Stretching zero-point energy of FTeBr

Consider the 2 bonds of FTeBr, leaving out all other motion: 1 is Te–F (1.921 Å, a = 1.76 Å⁻¹); 2 is Te–Br (2.494 Å, a = 1.39 Å⁻¹). With Δrᵢ a bond's extension and aᵢ its Morse parameter, let xᵢ = aᵢΔrᵢ ∈ ℝ, pᵢ = −i∂/∂xᵢ and yᵢ = 1 − exp(−xᵢ). Wilson's kinetic matrix and B3LYP/def2-TZVPP force constants, rounded and without couplings under 0.4%, give symmetric matrices g and f. In cm⁻¹, H = p·gp + y·fy, with

p·gp = 3.15p₁² + 0.663p₂² − 0.089p₁p₂,
y·fy = 28800y₁² + 24800y₂² + 3200y₁y₂.

Bound its lowest eigenvalue E. All claims are about this model, not about experiment.

Bounds, including any figure marked "at least" or "at most", are rounded outwards (lower ones down, upper ones up); within lower bounds, ε and d·η/2 are rounded up, and the bonds' energies down, while the full N is shrunk slightly. The percentages below come from the printed numbers.

Uncoupled, each bond would be a Morse oscillator with energy √(gᵢᵢfᵢᵢ) − gᵢᵢ/4, in all 300.4101 + 128.0622 = 428.4723. Since |2gᵢⱼpᵢpⱼ| ≤ ε(gᵢᵢpᵢ² + gⱼⱼpⱼ²) for ε = |gᵢⱼ|/√(gᵢᵢgⱼⱼ), and likewise for f, paying for the cross terms leaves the shares (0.969, 0.969) of the gᵢᵢ and (0.94, 0.94) of the fᵢᵢ. So E ≥ 286.69 + 122.21 = 408.9, and with one quantum in bond 2 the next level is at least 652.38.

Completing a square with any vector field F(x) gives p·gp ≥ div F − F·g⁻¹F. Take F = N(y − η) for a matrix N with diagonal d, so that div F = Σdᵢ(1 − yᵢ), and put η = f⁻¹d/2. What remains is a quadratic form, and

E ≥ tr N − d·η/2 whenever f − Nᵀg⁻¹N ⪰ 0.

For N = diag(298, 125.2) that matrix has the pivots 581, 22.6, and E ≥ 423.2 − 0.90. The choice N = √(gf) makes the matrix vanish. Its trace is half the sum of the harmonic frequencies 256.0, 602.1, which before their rounding is at least 429.05567. It has d = (301.09, 127.97) and η = (0.00510, 0.00225), whose unrounded values give d·η/2 ≤ 0.91212. A rounded version that passes the test exactly is N = [301.08, 9.17; −0.51, 127.96], which gives 428.127.

From above, take the product of exp(−bᵢ(1 − mᵢ)xᵢ + bᵢyᵢ), with b = (95.62, 193.4) and means ⟨y⟩ = m = (0.0051, 0.00226). Its energy is 213.801 (kinetic) + 213.799 (variances) + 0.913 (m·fm). Ritz's method multiplies it by polynomials in y. Each distance below is to the best opposite bound, 428.143967 or 428.143968, relative to the anharmonic correction 0.91212.

method | bound | distance | time
N diagonal | ≥ 422.30 | 641% | 20 ms
N full (4 entries) | ≥ 428.14355 | 0.046% | 2 ms
degree 0 (1 function) | ≤ 428.52 | 41% | 10 ms
degree 2 (6 functions) | ≤ 428.1456 | 0.18% | 10 ms
degree 4 (15 functions) | ≤ 428.143973 | 0.00066% | 10 ms
degree 6 (28 functions) | ≤ 428.143968 | 0.00011% | 10 ms

Temple's inequality, with the variance 2.535×10⁻⁵ at degree 6 and the next level's bound 652.38, gives E ≥ 428.143967. That beats the full N. So 428.143967 ≤ E ≤ 428.143968 for FTeBr, and the uncoupled value is too high by at least 0.32.

Relative to the diagonal, bonds 1 and 2 are coupled by −0.031 in g and 0.060 in f, and their y's have correlation −0.041 in the Ritz state. Ignoring it costs at most 5.9 from below (N diagonal) and at most 0.38 from above (a product).

Gaps and ratios use the printed bounds unless stated. Intermediate decimals and uncertified values are each rounded from full precision. The final lower bound is from Temple's inequality. The rounded N that is printed proves less.